Ternary alloy on the diamond lattice: how to share the energy among clusters

The infinite diamond lattice has sites (0,0,0), (1,1,1), repeated with periods (2,2,0), (2,0,2) and (0,2,2), with metric R² = x² + y² + z². Each site holds an atom X, Y or Z. An X or Y has the energy −μ, and a pair of them has V, labelled by its symmetry class and species. Z has no energy.

class | R² | example | pairs per site
1 | 3 | (0,0,0) to (1,1,1) | 2
2 | 8 | (0,0,0) to (2,2,0) | 6

Bound the ground-state energy per site, E₀, for (V₁_XX, V₁_YY, V₁_XY, V₂_XX, V₂_YY, V₂_XY, μ_X, μ_Y) = (5, 4, 1, 3, 3, 2, 26, 23), (8, 6, 1, 3, 3, −1, 19, 15) and (4, 2, −2, −2, 1, −2, 4, 1).

With θ and P the fractions of sites and of ordered pairs that hold those species, the energy per site is E = 2V₁_XX P₁_XX + 2V₁_YY P₁_YY + 4V₁_XY P₁_XY + 6V₂_XX P₂_XX + 6V₂_YY P₂_YY + 12V₂_XY P₂_XY − μ_X θ_X − μ_Y θ_Y. If a cluster's energy ε averages to E over its symmetry images, then E₀ ≥ min ε. Equal shares divide each coefficient by the number of such terms in the cluster. Optimized shares, from a linear program, move weight between terms that are congruent under the lattice's symmetries. Consistent marginals also allow differences of congruent products that are not in H, which average to zero too. Every bound is checked exactly on all states. The clusters need not be nested, and a site's letter also stands for its value.

sites | cluster | terms in θ_X, θ_Y, P₁_XX, P₁_YY, P₁_XY, P₂_XX, P₂_YY, P₂_XY | states up to symmetry
5 | a (0,0,0), b (2,2,0), c (1,1,1), d (2,0,2), e (0,2,2) | 5, 5, 4, 4, 8, 6, 6, 12 | 45
6 | a (1,−1,−1), b (2,−2,0), c (0,0,0), d (3,−1,1), e (1,1,1), f (2,0,2) | 6, 6, 6, 6, 12, 6, 6, 12 | 92
8 | a (1,−1,−1), b (−1,1,−1), c (0,0,0), d (2,2,0), e (−1,−1,1), f (1,1,1), g (2,0,2), k (0,2,2) | 8, 8, 7, 7, 14, 12, 12, 24 | 771

For (5, 4, 1, 3, 3, 2, 26, 23), take species Y where x + 3z ≡ 0, 6, 12 mod 20; species X for 2, 10, 16; otherwise species Z (20-site cell). Its moments (θ_X, θ_Y, P₁_XX, P₁_YY, P₁_XY, P₂_XX, P₂_YY, P₂_XY) are (3/10, 3/10, 0, 0, 3/20, 1/12, 1/12, 1/15), so E₀ ≤ −19/2. The table gives a lowest state of each cluster under equal shares, and its lower bounds. Gaps, in brackets, are relative to the ordering energy (a uniformly random configuration’s energy minus this one’s), −65/9 + 19/2 = 41/18. Consistent marginals gain nothing over optimized shares on these clusters. An entry “same” repeats the bound to its left.

sites | lowest state | equal | optimized
5 | ZZYXX | −11 (66%) | −19/2
6 | ZXYYXZ | −35/3 (95%) | same
8 | XXZXYZXY | −47/4 (99%) | −19/2

So E₀ = −19/2. On 5 sites equal shares pick ZZYXX, which, averaged over the cluster's symmetries, gives ⟨cʸ⟩ = 1 but ⟨aʸ⟩ = 0 (aˣ is 1 if a holds X, and otherwise 0), although these are congruent.

For (8, 6, 1, 3, 3, −1, 19, 15), take species Z where 2x + z ≡ 0 mod 5; species Y for 1, 3; otherwise species X (10-site cell). Its moments are (2/5, 2/5, 1/10, 1/10, 1/5, 1/10, 1/10, 1/5), so E₀ ≤ −44/5. Gaps, in brackets, are relative to the ordering energy, −46/9 + 44/5 = 166/45. Consistent marginals gain nothing over optimized shares on these clusters.

sites | lowest state | equal | optimized
5 | XXZYY | −58/5 (76%) | −44/5
6 | ZXYYXZ | −38/3 (105%) | same
8 | XXZXYZXY | −49/4 (94%) | −44/5

So E₀ = −44/5. On 5 sites equal shares pick XXZYY, which gives ⟨cˣ⟩ = 0 but ⟨aˣ⟩ = 1/2.

For (4, 2, −2, −2, 1, −2, 4, 1), take species Y where z ≡ 0 mod 3; otherwise species X (6-site cell). Its moments are (2/3, 1/3, 1/3, 0, 1/3, 4/9, 1/9, 2/9), so E₀ ≤ −13. Gaps, in brackets, are relative to the ordering energy, −41/9 + 13 = 76/9. Consistent marginals gain nothing over optimized shares on these clusters.

sites | lowest state | equal | optimized
5 | XXYXX | −97/5 (76%) | −13
6 | XXYYXX | −15 (24%) | same
8 | XXYXXYXX | −507/28 (60%) | −13

So E₀ = −13. On 5 sites equal shares pick XXYXX, which gives ⟨aˣcʸ⟩ = 1 but ⟨aʸcˣ⟩ = 0.

The linear programs for the two largest clusters took 0.06 s on 6 sites and 0.3 s on 8 sites.